Building the Kantorovich potential of four electrons on 10 sites of a face-centred cubic lattice

A finite lattice model has four electrons, at most one per site. With coordinates in units of 1/√2, the sites are A (2,0,0), B (1,0,1), C (2,1,1), D (1,2,1), E (0,3,1), F (2,0,2), G (1,1,2), H (3,1,2), J (2,2,2), K (1,3,2). The Coulomb pair energy 60/r is rounded to w = 60, 42, 35, 30, 27, 23 at squared distances r² = 1, 2, 3, 4, 5, 7. The mean occupations are ρ = A 0.2, B 0.4, C 0.7, D 0.6, E 0.1, F 0.3, G 0.7, H 0.3, J 0.5, K 0.2. A plan is a mixture of configurations (lists of occupied sites) with these means, and V is the least mean repulsion of any plan. No quantum state with these occupations has less.

The pair energies are
   B  C  D  E  F  G  H  J  K
A 60 60 35 23 42 35 35 30 23
B    60 42 27 60 60 35 35 27
C       60 30 60 60 60 60 35
D          60 35 60 35 60 60
E             23 35 23 35 60
F                60 60 42 27
G                   42 60 42
H                      60 30
J                         60

Given any potential u on the sites, call a configuration's repulsion minus its sum of u its net energy. If c is the lowest of the 210 net energies, averaging gives V ≥ c + Σ u_i ρ_i. Start from the Fermi–Amaldi potential, 3/4 of Σ_{j≠i} w_ij ρ_j, rounded: u = A 117, B 131, C 143, D 133, E 105, F 138, G 136, H 127, J 140, K 119. The lowest is AEFJ, with c = 195 − 117 − 105 − 138 − 140 = −305, so V ≥ −305 + 534.7 = 229.7.

If every lowest configuration has at most k electrons in a set S, but ρ(S) > k, raising u on S by δ gains δ(ρ(S) − k), until a fuller configuration ties. Each step scans many sets for an S with a large gain. It lists the configurations that are lowest, then one that ties with them soonest and its present net energy.
1. S = CDGJ has ρ = 2.5 but gets 1 from AEFJ. ADFJ has 2 there, at 244 − 117 − 133 − 138 − 140 = −284, so δ = 21. Now u = (117, 131, 164, 154, 105, 138, 157, 127, 161, 119), c = −326, V ≥ 261.2.
2. S = BCDGK has ρ = 2.6 but gets at most 1 from ADFJ, AEFJ. ACGK has 3 there, at 255 − 117 − 164 − 157 − 119 = −302, so δ = 24/2 = 12. Now u = (117, 143, 176, 166, 105, 138, 169, 127, 161, 131), c = −338, V ≥ 280.4.
3. S = CDGJ has ρ = 2.5 but gets at most 2 from ACGK, ADFJ, BCEJ, BDHK. ADGJ has 3 there, at 280 − 117 − 166 − 169 − 161 = −333, so δ = 5. Now u = (117, 143, 181, 171, 105, 138, 174, 127, 166, 131), c = −348, V ≥ 282.9.
4. S = BCDFG has ρ = 2.7 but gets 2 from ACGK, ADFJ, ADGJ, BCEJ. BCGK has 3 there, at 284 − 143 − 181 − 174 − 131 = −345, so δ = 3. Now u = (117, 146, 184, 174, 105, 141, 177, 127, 166, 131), c = −354, V ≥ 285.
5. S = ABCFGHJ has ρ = 3.1 but gets 3 from ACGK, ADFJ, ADGJ, BCEJ, BCGK. ACGJ has 4 there, at 305 − 117 − 184 − 177 − 166 = −339, so δ = 15. Now u = (132, 161, 199, 174, 105, 156, 192, 142, 181, 131), c = −399, V ≥ 286.5.
6. S = CDFG has ρ = 2.3 but gets at most 2 from ACGJ, ACGK, ADFJ, ADGJ, BCEJ, BCGK. CFGK has 3 there, at 284 − 199 − 156 − 192 − 131 = −394, so δ = 5. Now u = (132, 161, 204, 179, 105, 161, 197, 142, 181, 131), c = −409, V ≥ 288.
7. S = CDEH has ρ = 1.7 but gets 1 from ACGJ, ACGK, ADFJ, ADGJ, BCGK, CFGK. ADGH has 2 there, at 242 − 132 − 179 − 197 − 142 = −408, so δ = 1. Now u = (132, 161, 205, 180, 106, 161, 197, 143, 181, 131), c = −410, V ≥ 288.7.
8. S = BEFGHJ has ρ = 2.3 but gets at most 2 from ACGJ, ACGK, ADFJ, ADGH, ADGJ, BCDJ, BCGK, CDFJ, CFGK. BCGJ has 3 there, at 335 − 161 − 205 − 197 − 181 = −409, so δ = 1. Now u = (132, 162, 205, 180, 107, 162, 198, 144, 182, 131), c = −412, V ≥ 289.
9. S = BCDEFGH has ρ = 3.1 but gets at most 3 from ACGJ, ADFJ, ADGH, ADGJ, BCDJ, BCGJ, BCGK, BDFJ, CDFJ, CEGJ, CFGK. BDGH has 4 there, at 274 − 162 − 180 − 198 − 144 = −410, so δ = 2. Now u = (132, 164, 207, 182, 109, 164, 200, 146, 182, 131), c = −418, V ≥ 289.2.

The lowest configurations can now be mixed into ρ, and such a plan attains the bound:
probability | configuration | repulsion | sum of u
0.2 | ADGH | 35 + 35 + 35 + 60 + 35 + 42 = 242 | 660
0.2 | BCDJ | 60 + 42 + 35 + 60 + 60 + 60 = 317 | 735
0.2 | CFGK | 60 + 60 + 35 + 60 + 27 + 42 = 284 | 702
0.1 | BCGJ | 60 + 60 + 35 + 60 + 60 + 60 = 335 | 753
0.1 | BDGH | 42 + 60 + 35 + 60 + 35 + 42 = 274 | 692
0.1 | CDFJ | 60 + 60 + 60 + 35 + 60 + 42 = 317 | 735
0.1 | CEGJ | 30 + 60 + 60 + 35 + 35 + 60 = 280 | 698
Hence V = 0.2·242 + 0.2·317 + 0.2·284 + 0.1·335 + 0.1·274 + 0.1·317 + 0.1·280 = 289.2, which is 67.02 below the mean field, Σ_{i<j} w_ij ρ_i ρ_j = 356.22. Relative to that 67.02, the gap was 89% initially, 13% after step 2, 4.0% after step 5, 0.75% after step 7 and 0.30% after step 8.